Gap of an XYZ ferromagnet at its factorizing field on the rectangular lattice

Spins ½ sit on the rectangular lattice (each site has 2 horizontal bonds and 2 vertical bonds). H sums a term h over the bonds: P + (1/2)Q on horizontal bonds and (1/2)P + (1/4)Q on vertical bonds, where P projects on |↑↑⟩ − 3|↓↓⟩ and Q on the singlet. Bound the least nonzero level Δ in the limit of large tori.

All bounds are rounded outwards (lower ones down, upper ones up). The percentage width comes from the printed bounds.

In Pauli matrices, h = 3/8 − (11/40)XX′ + (1/40)YY′ + (1/8)ZZ′ − (1/5)(Z + Z′) on horizontal bonds and h = 3/16 − (11/80)XX′ + (1/80)YY′ + (1/16)ZZ′ − (1/10)(Z + Z′) on vertical bonds. The two uniform products of |↑⟩ ± (√3/3)|↓⟩ have zero energy, and overlap by 1/2 per site.

Upper bounds. Call one ground state's spin 0 and the orthogonal spin 1. Then h on horizontal bonds gives 01 the energy 11/20 and 11 the energy 2/5, with amplitude 1/20 for 01 ↔ 10 and −√3/5 for 01 ↔ 11; h on vertical bonds gives 01 the energy 11/40 and 11 the energy 1/5, with amplitude 1/40 for 01 ↔ 10 and −√3/10 for 01 ↔ 11. Waves of a few flips become orthogonal to both ground states on large tori. One flip spread evenly over all sites costs 2 × 3/5 + 2 × 3/10 = 9/5. The normalized uniform waves of one flip, two on horizontal bonds and two on vertical bonds have the matrix [[9/5,−2√3/5,−√3/5], [−2√3/5,13/5,0], [−√3/5,0,59/20]], whose lowest level gives Δ ≤ 1.35. The best one-flip Bloch wave found gives Δ ≤ 1.51. Bloch waves of all configurations within 1, 2, 3, 4, 5 moves of one flip (3, 13, 62, 306, 1546 per cell, 0.7 s) give 1.33, 1.25, 1.23, 1.23, 1.22, and 57.7% of the best one's weight is on single flips.

Lower bounds come from H² ≥ γH. In H², products of disjoint bonds are ≥ 0, and adjacent ones obey {h,h′} ≥ −c(h + h′), with c set by the worse parity sector of three spins:
horizontal then horizontal, on ↑↑↑, ↓↓↑, ↓↑↓, ↑↓↓: h + h′ = [[4,−6,0,−6], [−6,23,−5,0], [0,−5,10,−5], [−6,0,−5,23]]/20, {h,h′} = [[8,−42,60,−42], [−42,180,−115,61], [60,−115,50,−115], [−42,61,−115,180]]/400, c = (−7 + 3√41)/40 ≤ 0.306
horizontal then vertical, on ↑↑↑, ↓↓↑, ↓↑↓, ↑↓↓: h + h′ = [[6,−12,0,−6], [−12,41,−5,0], [0,−5,15,−10], [−6,0,−10,28]]/40, {h,h′} = [[8,−42,60,−42], [−42,180,−115,61], [60,−115,50,−115], [−42,61,−115,180]]/800, c = 0.2162 ≤ 0.217
vertical then vertical, on ↑↑↑, ↓↓↑, ↓↑↓, ↑↓↓: h + h′ = [[4,−6,0,−6], [−6,23,−5,0], [0,−5,10,−5], [−6,0,−5,23]]/40, {h,h′} = [[8,−42,60,−42], [−42,180,−115,61], [60,−115,50,−115], [−42,61,−115,180]]/1600, c = (−7 + 3√41)/80 ≤ 0.153
Also (1/2)h ≤ h² ≤ h on horizontal bonds and (1/4)h ≤ h² ≤ (1/2)h on vertical bonds. So the weakest bonds, the horizontal ones, are left with γ = 1/2 − 4 × 0.217 − 2 × 0.306 ≈ −0.98, which proves nothing.

Knabe's argument squares the star of bonds at each site, which counts each adjacent pair once and each h² twice. The star of 4 has gap ≥ 0.227 (a root of 64000x³ − 177600x² + 112600x − 17169). Then the weakest bonds, the horizontal ones, are left with γ = 0.227 + 0.227 − 1 ≈ −0.55, which proves nothing.
The squares of bonds have gap (20 − 3√17)/20 ≥ 0.381. Square each instead, correct the count of h², and pay c for the adjacent pairs left over. Then the weakest bonds, the horizontal ones, are left with γ = 2 × 0.381 − 1 − 2 × 0.306 ≈ −0.85, which proves nothing.

A semidefinite program instead splits H² − γH, sharing out its nearby products and each P and Q among clusters so that every cluster's operator is ≥ 0:
clusters added | shapes so far | unknown weights | Δ ≥ | seconds
three connected sites | 3 | 8 | fails (≈ −0.79) | 0.03
a site with its neighbours and all their mutual bonds | 4 | 15 | 0.0527 | 0.05
loops of 4 sites | 5 | 22 | 0.230 | 0.07
all connected sets of 4 | 13 | 76 | 0.230 | 0.2
all connected sets of 5 | 33 | 324 | 0.291 | 0.6
two loops with a common bond, up to 7 sites | 35 | 352 | 0.452 | 0.6
Without the products of disjoint bonds, the last row would give 0.0526.

So 0.452 ≤ Δ ≤ 1.22, a width of 63% of the upper bound.